A particle on a graph of eight sites and eight bonds with three leads

A particle hops with amplitude −1 along the bonds 1–2, 2–3, 3–4, 3–5, 4–6, 5–6, 6–7, 7–8, and along semi-infinite chains: one at site 1, one at site 3 and one at site 6. The graph's sites have energies ε, and the chains' sites 0. Is the bottom of the spectrum, E₀, a bound state below the band edge −2?
  (a) ε = (2, 0, 2, 1, 1, 2, 2, 2)
  (b) ε = (0, 0, 0, 0, 0, 0, 0, 0)
  (c) ε = (0, 1, 0, 0, 1, 1, 1, 0)
  (d) ε = (1, 1, 0, 0, −1, 0, 0, 1)

Bounds are rounded outwards (lower ones down, upper ones up). Percentages come from the rounded numbers as printed.

(a) No hopping is positive, so for any positive ψ, H minus the ratios Hψ/ψ is a sum of squares. The least ratio is therefore a lower bound, even if ψ is not normalizable. Let ψ change by a factor x with each step out along a chain, where the ratio is then −x − 1/x. With x = 1 and ψ = (2, 3, 3, 2, 2, 2, 1, 1), Hψ on the graph is
  4 − 3 − 2 = −1, −2 − 3 = −5, 6 − 3 − 2 − 2 − 3 = −4, 2 − 3 − 2 = −3, 2 − 3 − 2 = −3, 4 − 2 − 2 − 1 − 2 = −3, 2 − 2 − 1 = −1, 2 − 1 = 1
The least ratio is −5/3 there and −2 outside, so E₀ ≥ −2. So nothing binds below the band. Long waves on a chain approach −2, so E₀ = −2.

(b) With x = 1/2 and ψ = (8, 15, 30, 23, 23, 29, 14, 6), Hψ is
  −15 − 4 = −19, −8 − 30 = −38, −15 − 23 − 23 − 15 = −76, −30 − 29 = −59, −30 − 29 = −59, −23 − 23 − 14 − 29/2 = −149/2, −29 − 6 = −35, −14
The least ratio is −149/58 there and −5/2 outside, so E₀ ≥ −149/58 ≥ −2.5690.

For an upper bound, take x = 1/2 and ψ = (2, 4, 9, 7, 7, 9, 4, 2). A chain at site i has the amplitudes ψᵢx, ψᵢx², …, which add ψᵢ²x²/(1 − x²) to the squared norm and −2ψᵢ²x/(1 − x²) to the energy. Over the chains Σψᵢ² = 166, so ⟨H⟩ = [−2(8 + 36 + 63 + 63 + 63 + 63 + 36 + 8) − 166·(4/3)]/[300 + 166·(1/3)] = −104/41 ≤ −2.5365. As that is below −2, the particle binds.

Hence −2.5690 ≤ E₀ ≤ −2.5365, a gap of 6.1% of the trial state's binding energy (2.5365 − 2 = 0.5365). Numerically (uncertified) E₀ ≈ −2.5393, so the lower bound has 91% of the slack.

(c) With x = 5/8 and ψ = (5, 8, 19, 13, 9, 10, 4, 2), Hψ is
  −8 − 25/8 = −89/8, 8 − 5 − 19 = −16, −8 − 13 − 9 − 95/8 = −335/8, −19 − 10 = −29, 9 − 19 − 10 = −20, 10 − 13 − 9 − 4 − 25/4 = −89/4, 4 − 10 − 2 = −8, −4
The least ratio is −29/13 there and −89/40 outside, so E₀ ≥ −29/13 ≥ −2.2308.

For an upper bound, take x = 2/3 and ψ = (2, 3, 8, 6, 4, 5, 2, 1). Over the chains Σψᵢ² = 93, so ⟨H⟩ = [−2(6 + 24 + 48 + 32 + 30 + 20 + 10 + 2) + 9 + 16 + 25 + 4 − 93·(12/5)]/[159 + 93·(4/5)] = −2566/1167 ≤ −2.1988. As that is below −2, the particle binds.

Hence −2.2308 ≤ E₀ ≤ −2.1988, a gap of 16% of the trial state's binding energy (2.1988 − 2 = 0.1988). Numerically E₀ ≈ −2.2037, so the lower bound has 85% of the slack.

(d) With x = 4/9 and ψ = (2, 6, 20, 15, 24, 21, 9, 3), Hψ is
  2 − 6 − 8/9 = −44/9, 6 − 2 − 20 = −16, −6 − 15 − 24 − 80/9 = −485/9, −20 − 21 = −41, −24 − 20 − 21 = −65, −15 − 24 − 9 − 28/3 = −172/3, −21 − 3 = −24, 3 − 9 = −6
The least ratio is −41/15 there and −97/36 outside, so E₀ ≥ −41/15 ≥ −2.7334.

For an upper bound, take x = 3/7 and ψ = (1, 2, 7, 5, 8, 7, 3, 1). Over the chains Σψᵢ² = 99, so ⟨H⟩ = [−2(2 + 14 + 35 + 56 + 35 + 56 + 21 + 3) + 1 + 4 − 64 + 1 − 99·(21/20)]/[202 + 99·(9/40)] ≤ −2.7018. As that is below −2, the particle binds.

Hence −2.7334 ≤ E₀ ≤ −2.7018, a gap of 4.5% of the trial state's binding energy (2.7018 − 2 = 0.7018). Numerically E₀ ≈ −2.7065, so the lower bound has 85% of the slack.